Critical couplings of the well e^(−2r) (1 − e^(−r))², from Birman–Schwinger traces

In the continuum in three dimensions, H = −∇² − g v(r) (ħ = 1, mass ½), with v(r) = e^(−2r) (1 − e^(−r))². Bound states with ℓ = 0 appear at couplings g₁ < g₂ < …. Bound the first two from the sums Tₙ = Σⱼ gⱼ⁻ⁿ, then repeat for v multiplied by e^(−r) and for v multiplied by r.

Bounds are rounded outwards (lower ones down, upper ones up). Percentages come from the printed numbers.

At zero energy the reduced radial function obeys f″ = −g v f. Starting from f(∞) = 1, it is regular when the Jost function D(g) = f(0) vanishes. In f = Σ(−g)ⁿfₙ, with f₀ = 1, each fₙ₊₁ is v fₙ integrated twice from infinity. With D = Σ(−g)ⁿdₙ:

v f₀ = e^(−2r) − 2e^(−3r) + e^(−4r)
f₁ = e^(−2r)/4 − 2e^(−3r)/9 + e^(−4r)/16
d₁ = 1/4 − 2/9 + 1/16 = 13/144 ≈ 0.09027778
v f₁ = e^(−4r)/4 − 13e^(−5r)/18 + 109e^(−6r)/144 − 25e^(−7r)/72 + e^(−8r)/16
f₂ = e^(−4r)/64 − 13e^(−5r)/450 + 109e^(−6r)/5184 − 25e^(−7r)/3528 + e^(−8r)/1024
d₂ = 1/64 − 13/450 + 109/5184 − 25/3528 + 1/1024 = 167929/101606400 ≈ 0.001652740
d₃ ≈ 0.00001268216, d₄ ≈ 5.326542×10⁻⁸, d₅ ≈ 1.409461×10⁻¹⁰

Decimals are shown rounded, and later steps use unrounded values. D is the determinant Π(1 − g/gⱼ) of a positive kernel, so T₁ = d₁, T₂ = d₁T₁ − 2d₂, and so on by Newton's identities:

T₂ = 169/20736 − 167929/50803200 = 246121/50803200 ≈ 0.00484459640
T₃ = 3199573/7315660800 − 2183077/14631321600 + 202071253/5311169740800 ≈ 0.000326200138
T₄ ≈ 0.0000294486235 − 8.00686009×10⁻⁶ + 1.14491688×10⁻⁶ − 2.13061670×10⁻⁷ ≈ 0.0000223736186
T₅ ≈ 1.53805241×10⁻⁶

Positivity means Tₙ^(−1/n) < g₁ < Tₙ₋₁/Tₙ. By Bonferroni's inequalities, the first zero of D cut off at order n is a lower bound for odd n and an upper one for even n. A validated node count gives 14.5415529 < g₁ < 14.5415530, and brackets give each printed bound's relative error, from the middle of that interval.

n | Tₙ^(−1/n) | Tₙ₋₁/Tₙ | zero at order n
1 | 11.0 (24%) | none | 11.0 (24%)
2 | 14.36 (1.2%) | 18.7 (29%) | 15.45 (6.2%)
3 | 14.526 (0.11%) | 14.86 (2.2%) | 14.495 (0.32%)
4 | 14.5400 (0.011%) | 14.580 (0.26%) | 14.5434 (0.013%)
5 | 14.54138 (0.0012%) | 14.5468 (0.036%) | 14.541505 (0.00033%)

Four traces also define a 2×2 Ritz problem, (T₁ − gT₂)(T₃ − gT₄) = (T₂ − gT₃)², or g² − 221.4691g + 3012.416 = 0. Its roots G₁ ≈ 14.5591 and G₂ ≈ 206.91 give g₁ ≤ 14.560, 2.1 times closer than T₃/T₄, and g₂ ≤ 207. Taking G₂⁻⁴ ≈ 5.46×10⁻¹⁰ out of T₄ raises that trace's bound from 14.54005 to g₁ ≥ 14.54014, which removes 6.0% of its error. Taking G₁⁻² ≈ 0.0047177 out of T₂ gives g₂ ≥ 88, which is 14% below the node count's g₂ ≈ 102.57.

For v multiplied by e^(−r):
v f₀ = e^(−3r) − 2e^(−4r) + e^(−5r)
f₁ = e^(−3r)/9 − e^(−4r)/8 + e^(−5r)/25
d₁ = 1/9 − 1/8 + 1/25 = 47/1800 ≈ 0.02611111
v f₁ = e^(−6r)/9 − 25e^(−7r)/72 + 361e^(−8r)/900 − 41e^(−9r)/200 + e^(−10r)/25
f₂ = e^(−6r)/324 − 25e^(−7r)/3528 + 361e^(−8r)/57600 − 41e^(−9r)/16200 + e^(−10r)/2500
d₂ = 1/324 − 25/3528 + 361/57600 − 41/16200 + 1/2500 = 9649/70560000 ≈ 0.0001367489
d₃ ≈ 2.994317×10⁻⁷, d₄ ≈ 3.584880×10⁻¹⁰
T₂ = 2209/3240000 − 9649/35280000 = 129641/317520000 ≈ 0.0004082924
T₃ ≈ 0.000010660968 − 3.570665×10⁻⁶ + 8.98295×10⁻⁷ ≈ 7.988598×10⁻⁶
T₄ ≈ 2.085912×10⁻⁷ − 5.583352×10⁻⁸ + 7.818495×10⁻⁹ − 1.433952×10⁻⁹ ≈ 1.591422×10⁻⁷
Then g² − 771.1945g + 36146.73 = 0, so 50.0675 ≤ g₁ ≤ 50.130 and, from T₂, 310 ≤ g₂ ≤ 722.

For v multiplied by r:
v f₀ = r e^(−2r) − 2r e^(−3r) + r e^(−4r)
f₁ = (1/4 + r/4)e^(−2r) − (4/27 + 2r/9)e^(−3r) + (1/32 + r/16)e^(−4r)
d₁ = 1/4 − 4/27 + 1/32 = 115/864 ≈ 0.1331019
v f₁ = (r/4 + r²/4)e^(−4r) − (35r/54 + 13r²/18)e^(−5r) + (499r/864 + 109r²/144)e^(−6r) − (91r/432 + 25r²/72)e^(−7r) + (r/32 + r²/16)e^(−8r)
f₂ = (7/512 + r/32 + r²/64)e^(−4r) − (292/16875 + 331r/6750 + 13r²/450)e^(−5r) + (413/46656 + 935r/31104 + 109r²/5184)e^(−6r) − (1087/518616 + 1237r/148176 + 25r²/3528)e^(−7r) + (7/32768 + r/1024 + r²/1024)e^(−8r)
d₂ = 7/512 − 292/16875 + 413/46656 − 1087/518616 + 7/32768 ≈ 0.003337855
d₃ ≈ 0.00003449406, d₄ ≈ 1.936689×10⁻⁷
T₂ = 13225/746496 − 119651197663/17923368960000 ≈ 0.01104039
T₃ ≈ 0.001469497 − 0.000444275 + 0.000103482 ≈ 0.001128704
T₄ ≈ 0.00015023265 − 0.00003685123 + 4.59122×10⁻⁶ − 7.7468×10⁻⁷ ≈ 0.0001171980
Then g² − 157.3837g + 1421.521 = 0, so 9.61107 ≤ g₁ ≤ 9.6203 and, from T₂, 65.1 ≤ g₂ ≤ 147.8.

In these two cases node counts give g₁ ≈ 50.0721 and 9.61170, and g₂ ≈ 358.50 and 74.691, so g₂/g₁ goes from 7.05 to 7.16 and 7.77. Bargmann's 1/T₁ now falls short of g₁ by 24% and 22%, and T₂^(−1/2) by 1.2% and 0.98%.